Raising a 2-RDM bound without knowing the answer: two C–N π bonds and two lone pairs of the singlet [C]=NN with its N2–N3 bond stretched to 1.90 Å

The singlet CH₂N₂ (SMILES [C]=NN, with its heavy atoms numbered from the left), with its N2–N3 bond stretched from 1.34 to 1.90 Å. Its heavy atoms lie in the xy plane. Bond lengths in Å: C–N2 1.16. We keep 8 electrons in 8 localized RHF/def2-SVP orbitals, and freeze the other 14. Filled in the mean field: 1 = sp(N3), 2 = πz(C–N2), 3 = π(C–N2), 4 = sp(C). Empty: 5 = πz*(C–N2), 6 = π*(C–N2), 7 = outer sp(C), 8 = outer π(N2–N3). Outer orbitals lie beyond the valence shells.

H = Σ h_pq E_pq + ½ Σ (pq|rs)(E_pq E_rs − δ_qr E_ps), where E_pq = a_p†a_q + b_p†b_q, and a and b annihilate up and down electrons. Our bounds are for this finite model, defined by these rounded integrals, with h_pq = h_qp, (pq|rs) = (qp|rs) = (rs|pq) and all others zero. Repulsion integrals under 8 were replaced by their mean field. All energies are in millihartree.
h11 = −2576, h22 = −3222, h33 = −3226, h44 = −2839, h55 = −2806, h66 = −2810, h77 = −1764, h88 = −1823, h13 = −16, h14 = −4, h16 = 37, h18 = 120, h25 = 103, h34 = 1, h36 = 108, h38 = 373, h47 = 426, h67 = −1, h68 = −38, h78 = −1
(11|11) = 760, (11|22) = 228, (11|33) = 229, (11|44) = 153, (11|55) = 198, (11|66) = 202, (11|77) = 141, (11|88) = 357, (22|22) = 561, (22|33) = 513, (22|44) = 369, (22|55) = 507, (22|66) = 473, (22|77) = 312, (22|88) = 400, (33|33) = 560, (33|44) = 372, (33|55) = 473, (33|66) = 509, (33|77) = 314, (33|88) = 426, (44|44) = 618, (44|55) = 489, (44|66) = 486, (44|77) = 494, (44|88) = 262, (55|55) = 553, (55|66) = 508, (55|77) = 400, (55|88) = 353, (66|66) = 552, (66|77) = 398, (66|88) = 372, (77|77) = 431, (77|88) = 230, (88|88) = 405
(18|18) = 47, (23|23) = 24, (24|24) = 20, (25|25) = 135, (26|26) = 13, (28|28) = 8, (34|34) = 21, (35|35) = 13, (36|36) = 137, (38|38) = 65, (45|45) = 71, (46|46) = 70, (47|47) = 103, (56|56) = 22, (57|57) = 21, (67|67) = 21, (68|68) = 46
(11|16) = 31, (11|18) = −120, (11|25) = −43, (11|36) = −44, (11|47) = −11, (11|68) = −8, (22|16) = −9, (22|25) = −74, (22|36) = −64, (22|38) = −89, (22|47) = −64, (22|68) = 51, (33|16) = −10, (33|25) = −61, (33|36) = −73, (33|38) = −96, (33|47) = −65, (33|68) = 58, (44|13) = −8, (44|16) = −14, (44|25) = 108, (44|36) = 109, (44|38) = −49, (44|47) = −147, (44|68) = −34, (55|16) = −12, (55|25) = 20, (55|36) = 14, (55|38) = −82, (55|47) = −113, (55|68) = 16, (66|16) = −14, (66|25) = 11, (66|36) = 17, (66|38) = −91, (66|47) = −112, (66|68) = 17, (77|16) = −11, (77|25) = 81, (77|36) = 81, (77|38) = −34, (77|47) = −94, (77|68) = −25, (88|18) = −20, (88|25) = −74, (88|36) = −86, (88|38) = −53, (88|47) = −34, (88|68) = 43
(16|18) = −8, (23|56) = 17, (24|45) = 35, (24|57) = −10, (25|36) = 109, (25|38) = 26, (25|47) = −42, (25|68) = −52, (26|35) = 13, (27|57) = 10, (34|46) = 36, (34|67) = −11, (34|78) = 9, (36|38) = 33, (36|47) = −42, (36|68) = −63, (37|46) = −8, (37|67) = 10, (38|47) = 21, (38|68) = −38, (45|57) = −20, (46|48) = −11, (46|67) = −20, (46|78) = 17, (47|68) = 21, (48|67) = 8

We want a good lower bound on the energy E of the lowest singlet, and will compare with a trial state only at the end. The variational 2-RDM (two-electron reduced density matrix) lower bound, or bootstrap, is a semidefinite program. Its unknowns are the one- and two-body moments (expectation values), and it minimizes ⟨H⟩ under conditions that the true state meets. The moments that it finds, the minimizer, need not be those of any state. They can be taken real, and averaged over spin rotations and the changes of orbitals' signs that leave H unchanged. We start with the sum rules ⟨N⟩ = 8, ⟨E_pq N⟩ = 8⟨E_pq⟩ and ⟨S²⟩ = 0, and with ⟨O†O⟩ ≥ 0 for every O that removes two electrons (the P condition), adds two (Q) or moves one (G). At each step we try further conditions, going on to larger ones, up to a limit, if none gains much. We shortlist them by their results, and from that list keep the cheapest that gains at least nine tenths as much as the best.

For orbital 1, say, α1 = a1†a1, β1 = b1†b1, α1′ = 1 − α1, n1 = E11, m1 = 2 − n1, S1 is its spin, and s1 projects on single occupation. Numbers are computed in floating point unless they are called proved. Proved bounds are rounded outwards. Unproved energies and gains can be off by 1 in their last digit, as we round them so that they add up. Working uses the printed numbers, an expectation value given without working uses the unrounded moments, and a 0 may be a small number rounded.

Step 1. P, Q and G give −14000.069. We show a few of the moments, rounded, in units of 10⁻⁴.
moment | meaning | minimizer
n6 | electrons in π*(C–N2) | 701
n5 | electrons in πz*(C–N2) | 632
m3 | holes in π(C–N2) | 600
m3n6 | holes in π(C–N2) times electrons in π*(C–N2) | 998
m2n5 | holes in πz(C–N2) times electrons in πz*(C–N2) | 956
n5n6 | electrons in πz*(C–N2) times electrons in π*(C–N2) | 527
S2·S5 | spin correlation of πz(C–N2) and πz*(C–N2) | −156
S3·S6 | spin correlation of π(C–N2) and π*(C–N2) | −136
S2·S3 | spin correlation of πz(C–N2) and π(C–N2) | −95
E52E63 | electrons from πz(C–N2) to πz*(C–N2) and from π(C–N2) to π*(C–N2) | −2901
E63² | a pair from π(C–N2) to π*(C–N2) | −2375
E52² | a pair from πz(C–N2) to πz*(C–N2) | −2374

Erdahl's T1 condition is ⟨O†O + OO†⟩ ≥ 0 for any sum O of products of three annihilators. The three-body terms cancel. T2 is like T1, but for products of a creator followed by two annihilators. The negative eigenvalues of the whole T1 matrix, over spin orbitals, add up to −2576 in those units, with most weight on products of the orbitals 456 (6%), 245 (6%), 235 (6%) and 238 (5%). Those of T2 add up to −12806, led by 2†46 (3%), 3†45 (3%), 4†23 (3%) and 6†25 (2%).

To find the numbered tests, we scan thousands of simple inequalities at the minimizer, and pick a few that it breaks, favouring short ones with a large estimated gain.

(1) X = β4′ + α7 − α4′ takes integer values, so X(X − 1) ≥ 0.
⟨½X(X − 1)⟩ = ⟨α4′ − α4′β4′ − α4′α7 + β4′α7⟩ = 189 − 183 − 95 + 82 = −7, which is impossible.

(2) The spin of sp(C) can't pair fully with πz(C–N2), π(C–N2) and outer sp(C) at once. They have spin j ≤ 3/2, and its product with a spin ½ is at least −(j + 1)/2. So S4·(S2 + S3 + S7) ≥ −(5/4) s4.
⟨(5/4) s4 + S2·S4 + S3·S4 + S4·S7⟩ = (5/4)(13) + (−14) + (−8) + (−19) = −24.75, which is impossible.

(3) W = 3 S4·S7 + S3·S4 vanishes unless sp(C) has an unpaired electron. If only orbital 7 has one too, W ≥ −9/4, and if only 3 has, W ≥ −¾. If both have, W is 1 in the quartet and −1 ± ½√7 in the doublets. So, rounding down, W ≥ −(19/8) s4.
⟨(19/8) s4 + 3 S4·S7 + S3·S4⟩ = (19/8)(13) + 3(−19) + (−8) ≈ −34, which is impossible.

Three sets in braces give the orbitals for each of O's three factors. Doublet or quartet limits O to that spin. We can ask that a few orbitals have a positive reduced density matrix, with only the electron numbers and spins that the other orbitals can complete. Its higher moments are new unknowns, shared with any other condition on those orbitals.
A condition's cost is its number of Lagrange multipliers: one for an equation or inequality, and r(r + 1)/2 for each spin block with r rows, which makes 6304 for P, Q and G. Its least eigenvalue is that of its matrix at the current minimizer, in the moments' units, with a row for each distinct product of operators. Its gain is the rise in the bound when we add it and solve again. A density matrix has a row for each allowed state. Higher moments are chosen to make the least eigenvalue as large as possible, even where kept conditions share them.
To search for good orbitals for a type of condition, we estimate the gains of many choices, solve with up to three of the most promising, and list the best. Other candidates may just take the orbitals of a numbered test. In all we solve with 12 conditions, and list 9.
condition | cost | least eigenvalue | gain
(2) alone | 1 | – | 0.162
(1) for every choice of orbitals | 56 | – | 0.225
density matrix of {2,4,5} | 105 | −5.2 | 0.965
quartet T2 on {2,3,5}†{2,5,6}{3,5,6} | 171 | −43 | 0.888
(3) for every choice of orbitals | 336 | – | 0.456
density matrices of {2,4,5}, {2,5,6}, {3,4,6} and {3,6,8} | 420 | −5.2 | 2.710
T1 on {2,3,4}{2,3,5,6}{3,4,5,6} | 796 | −73 | 1.812
density matrix of {2,3,4,7} | 945 | −1.7 | 1.657
T2 on {2,3,5,6}†{5,6}{2,3,5} | 1200 | −68 | 1.740
We keep the density matrices of {2,4,5}, {2,5,6}, {3,4,6} and {3,6,8}, and the bound rises to −13997.359.

Step 2. From here on we mostly pick moments that have changed a lot, or that a test below depends on.
moment | meaning | last minimizer | minimizer
S2·S5 | spin correlation of πz(C–N2) and πz*(C–N2) | −156 | −162
S2·S8 | spin correlation of πz(C–N2) and outer π(N2–N3) | 8 | 10
S6·S7 | spin correlation of π*(C–N2) and outer sp(C) | −60 | −7
E63² | a pair from π(C–N2) to π*(C–N2) | −2375 | −2438
E32E65 | electrons from πz(C–N2) to π(C–N2) and from πz*(C–N2) to π*(C–N2) | −47 | −156

The negative eigenvalues of T1 add up to −1557, led by 456 (7%), 238 (7%), 178 (4%) and 455 (4%). Those of T2 add up to −6982, led by 2†45 (3%), 3†45 (3%), 5†25 (2%) and 4†47 (2%).

(4) This tests the amplitude for moving two electrons from πz(C–N2) and πz*(C–N2) to π(C–N2) and π*(C–N2) with the T1 operators u = a2b4a5, v = a3b4a6 and w = a2b5a7, writing (u,v) for ⟨u†v + vu†⟩.
(u,u) = ⟨α2β4α5 + α2′β4′α5′⟩ = ⟨α5 + α2′β4′ − α2′α5 − β4′α5⟩ = 330 + 59 − 273 − 111 = 5
(v,v) = ⟨α3β4α6 + α3′β4′α6′⟩ = ⟨α6 + α3′β4′ − α3′α6 − β4′α6⟩ = 337 + 47 − 277 − 92 = 15
(w,w) = ⟨α2β5α7 + α2′β5′α7′⟩ = ⟨α2′ − α2′β5 − α2′α7 + β5α7⟩ = 289 − 165 − 22 + 40 = 142
(u,v) = ⟨a3†a6†a5a2⟩ = −18
(u,w) = ⟨a7†b5†b4a5⟩ = 33
(v,w) = 0
For O = 6u + 4v − w, (O,O) = 36(5) + 16(15) + 142 + 48(−18) − 12(33) − 8(0) = −698, which is impossible.

(5) W = S2·S5 − S3·S5 vanishes unless πz*(C–N2) has an unpaired electron. If only orbital 2 has one too, W ≥ −¾, and if only 3 has, W ≥ −¼. If both have, W is 0 in the quartet and ±½√3 in the doublets. So, rounding down, W ≥ −⅞ s5.
⟨⅞ s5 + S2·S5 − S3·S5⟩ = ⅞(231) + (−162) − 60 ≈ −19.9, which is impossible.

(6) The spin of πz(C–N2) can couple to outer π(N2–N3) only while that holds one electron, and S2·S8 is −¾ in a singlet and ¼ in a triplet. So S2·S8 ≤ ¼ s8.
⟨¼ s8 − S2·S8⟩ = ¼(18) − 10 = −5.5, which is impossible.

T2′ extends T2 by letting each of its two squares add its own single annihilators, on any of the same orbitals, to O. Braces limit O to some orbitals. A triangle inequality says that the probabilities of an occupation pattern on three spin orbitals and of its opposite have a nonnegative sum.
We solve with 19 conditions, and list 12. From a long list like this one we also drop some at random, but never the best of all.
condition | cost | least eigenvalue | gain
(4) alone | 1 | – | 0.172
(6) alone | 1 | – | 0.030
density matrix of {2,3,5} | 105 | −1.9 | 0.213
T1 on {2,3}{4,7}{5,6} | 172 | −21 | 0.329
T1 on {2,3,4}{2,3,5,6}{3,4,5,6} | 796 | −38 | 0.713
density matrix of {2,3,5,6} | 945 | −1.4 | 1.062
all triangle inequalities | 1120 | −5.7 | 0.121
T2′ on {2,3,5,6}†{2,5}{2,3,5,6} | 1806 | −56 | 0.725
T2 on {2,3,5,6}†{2,3,5}{2,3,6} | 1896 | −57 | 0.785
T1 on {2,3,4,5,6,7} | 2695 | −70 | 1.527
T2 on {2,3,5,6,7}†{5,6}{2,3,4,5,6} | 3870 | −55 | 0.855
quartet T2 on {2,3,4,5,6,7} | 4095 | −45 | 1.821
We keep quartet T2 on {2,3,4,5,6,7}, and the bound rises to −13995.538.

Step 3. The unit is now 10⁻⁵.
moment | meaning | last minimizer | minimizer
m1m3 | holes in sp(N3) times holes in π(C–N2) | 252 | 197
m2m4 | holes in πz(C–N2) times holes in sp(C) | 2353 | 1217
m2n8 | holes in πz(C–N2) times electrons in outer π(N2–N3) | 638 | 734
n5n7 | electrons in πz*(C–N2) times electrons in outer sp(C) | 1341 | 522
E63 | an electron from π(C–N2) to π*(C–N2) | 1919 | 1773

The negative eigenvalues of T1 add up to −7529, led by 238 (15%), 178 (8%), 128 (6%) and 148 (4%). Those of T2 add up to −28923, led by 5†28 (4%), 5†38 (3%), 6†28 (2%) and 7†28 (2%).

(7) X = α1′ + β3′ − β8 takes integer values, so X(X − 1) ≥ 0.
⟨½X(X − 1)⟩ = ⟨β8 + α1′β3′ − α1′β8 − β3′β8⟩ = 285 + 36 − 109 − 254 = −42, which is impossible.

(8) This tests the amplitude for moving two electrons from πz(C–N2) and π(C–N2) to πz*(C–N2) and π*(C–N2) with the T1 operators u = b2a3a8, v = a2b3a8, w = b2a6a8 and x = b5a6a8.
(u,u) = ⟨β2α3α8 + β2′α3′α8′⟩ = ⟨α8 + β2′α3′ − β2′α8 − α3′α8⟩ = 606
(v,v) = ⟨α2β3α8 + α2′β3′α8′⟩ = ⟨α8 + α2′β3′ − α2′α8 − β3′α8⟩ = 696
(w,w) = ⟨β2α6α8 + β2′α6′α8′⟩ = ⟨β2′ − β2′α6 − β2′α8 + α6α8⟩ = 1773
(x,x) = ⟨β5α6α8 + β5′α6′α8′⟩ = ⟨1 − β5 − α6 − α8 + β5α6 + β5α8 + α6α8⟩ = 94346
(u,v) = ⟨−a2†b3†b2a3⟩ = −343
(u,w) = ⟨−a6†a3β2′ + a6†a3α8⟩ = 346
(u,x) = ⟨a6†b5†b2a3⟩ = −8081
(v,w) = ⟨−a6†b2†b3a2⟩ = −13
(v,x) = ⟨−a6†b5†b3a2⟩ = 2067
(w,x) = ⟨−b5†b2 + b5†b2α6 + b5†b2α8⟩ = −1522
For O = 13u + 3v − 2w + x, (O,O) = 169(606) + 9(696) + 4(1773) + 94346 + 78(−343) − 52(346) + 26(−8081) − 12(−13) + 6(2067) − 4(−1522) = −26090, which is impossible.

Three-positivity is ⟨O†O⟩ ≥ 0 for every O with terms of degree one and three, with the three-body moments as new unknowns. The stability condition is ⟨[O†, [H, O]]⟩ ≥ 0 for every combination O of the E_pq, which keeps N and S and so can't lower the energy.
We solve with 15 conditions, and list 12.
condition | cost | least eigenvalue | gain
(7) alone | 1 | – | 0.036
(8) alone | 1 | – | 0.213
density matrix of {1,3,8} | 105 | −4.7 | 0.292
density matrix of {2,5,6,8} | 945 | −3.3 | 0.183
all triangle inequalities | 1120 | −43 | 0.082
stability condition | 2080 | – | 0.000
T1 on {2,3,4,5,6,7} | 2695 | −163 | 0.338
quartet T2 on {1,3,4,6,7,8} | 4095 | −142 | 0.603
three-positivity on {2,5,6,8} | 5732 | −64 | 0.122
T2′ on {2,3,5,6,8}†{2,3,5,8}{2,3,5,6,8} | 9790 | −209 | 0.869
quartet T2 on {3,4,5,6,7,8}†{1,3,4,5,6,7,8}{2,3,4,5,6,7,8} | 14196 | −137 | 1.027
all of T1 | 15792 | −253 | 1.603
We keep all of T1, and the bound rises to −13993.935.

Step 4. The unit is now 10⁻⁴.
moment | meaning | last minimizer | minimizer
m1n7 | holes in sp(N3) times electrons in outer sp(C) | 43 | 2
m2n8 | holes in πz(C–N2) times electrons in outer π(N2–N3) | 73 | 15
n5n8 | electrons in πz*(C–N2) times electrons in outer π(N2–N3) | 75 | 17
E52 | an electron from πz(C–N2) to πz*(C–N2) | 252 | 264
E63 | an electron from π(C–N2) to π*(C–N2) | 177 | 172

The negative eigenvalues of T2 add up to −541, led by 5†25 (4%), 2†25 (3%), 3†36 (3%) and 6†36 (3%).

We solve with 7 conditions, and list 6.
condition | cost | least eigenvalue | gain
all triangle inequalities | 1120 | −0.06 | 0.000
T2′ on {1,3,5,6}†{2,3,5}{1,3,5,6} | 4761 | −1.4 | 0.009
quartet T2 on {1,3,5,6,7,8}†{1,3,4,5,6,7,8}{2,3,4,5,6,7,8} | 14196 | −3.6 | 0.166
quartet T2 on {3,4,5,6,7,8}†{1,3,4,5,6,7,8}{2,3,4,5,6,7,8} | 14196 | −3.7 | 0.199
quartet T2 | 25200 | −4.0 | 0.253
T2′ on {2,3,4,5,6,7,8}†{2,5,6,8}{2,3,4,5,6,7,8} | 51366 | −28 | 1.597
We keep T2′ on {2,3,4,5,6,7,8}†{2,5,6,8}{2,3,4,5,6,7,8}, and the bound rises to −13992.338.

Step 5.
moment | meaning | last minimizer | minimizer
n5 | electrons in πz*(C–N2) | 645 | 619
S2·S5 | spin correlation of πz(C–N2) and πz*(C–N2) | −172 | −159
S3·S6 | spin correlation of π(C–N2) and π*(C–N2) | −164 | −150
E64² | a pair from sp(C) to π*(C–N2) | −1411 | −1432
E63E25 | electrons from π(C–N2) to π*(C–N2) and from πz*(C–N2) to πz(C–N2) | 726 | 663

The negative eigenvalues of T2 add up to −201, led by 8†47 (6%), 4†44 (5%), 7†47 (5%) and 4†47 (3%).

We solve with 5 conditions, and list 4.
condition | cost | least eigenvalue | gain
density matrix of {3,4,6,7} | 945 | −0.04 | 0.030
density matrices of {3,4,6,7} and {4,6,7,8} | 1890 | −0.05 | 0.062
three-positivity on {3,4,6,7,8} | 21330 | −4.7 | 0.158
quartet T2 | 25200 | −2.3 | 0.065
We keep three-positivity on {3,4,6,7,8}, and the bound rises to −13992.180.

We stop here, as the conditions' gains have become small next to their total so far.

How much is still missing? The bound has risen by 7.889, while the sum of T2's negative eigenvalues, in units of 10⁻⁴, has gone from −12806 to −142. But that sum can't see what T2 itself misses, so a small one doesn't mean a small gap. To know, we need an upper bound.
A configuration lists the number of electrons in each orbital. The upper bound comes from a trial state, here the lowest singlet eigenvector, at −13990.879. Its main configurations, with their weights rounded down, are 22220000 93.2%, 21121100 1.9%, 22020200 1.2%, 20222000 1.2%, 22200200 0.47%, 22202000 0.43%. So the gap was 9.190 and is now 1.301, with 86% of it closed.

These five additions cost 93003. Leaving out each addition in turn would lose 0.003, 0.000, 0.385, 1.442 and 0.158. So quartet T2 on {2,3,4,5,6,7} could now be dropped. For comparison, P, Q and G would leave 3.962 with all of T1 at a cost of 15792, or 0.517 with all of T2′ at a cost of 164856.

For the conditions that we kept, the Lagrange multipliers write H as a constant plus terms with nonnegative expectation values (a sum-of-squares certificate, too long to print). Rounding them and the trial state, checking in exact arithmetic and rounding the result outwards proves −13992.180 ≤ E ≤ −13990.878.
Evaluating the certificate in the trial state shows where the remaining gap is, rounded so as to add up: 0.026 in P, 0.022 in Q, 0.306 in G, 0.006 in the density matrices of {2,4,5}, {2,5,6}, {3,4,6} and {3,6,8}, 0.002 in quartet T2 on {2,3,4,5,6,7}, 0.217 in all of T1, 0.587 in T2′ on {2,3,4,5,6,7,8}†{2,5,6,8}{2,3,4,5,6,7,8} and 0.135 in three-positivity on {3,4,6,7,8}.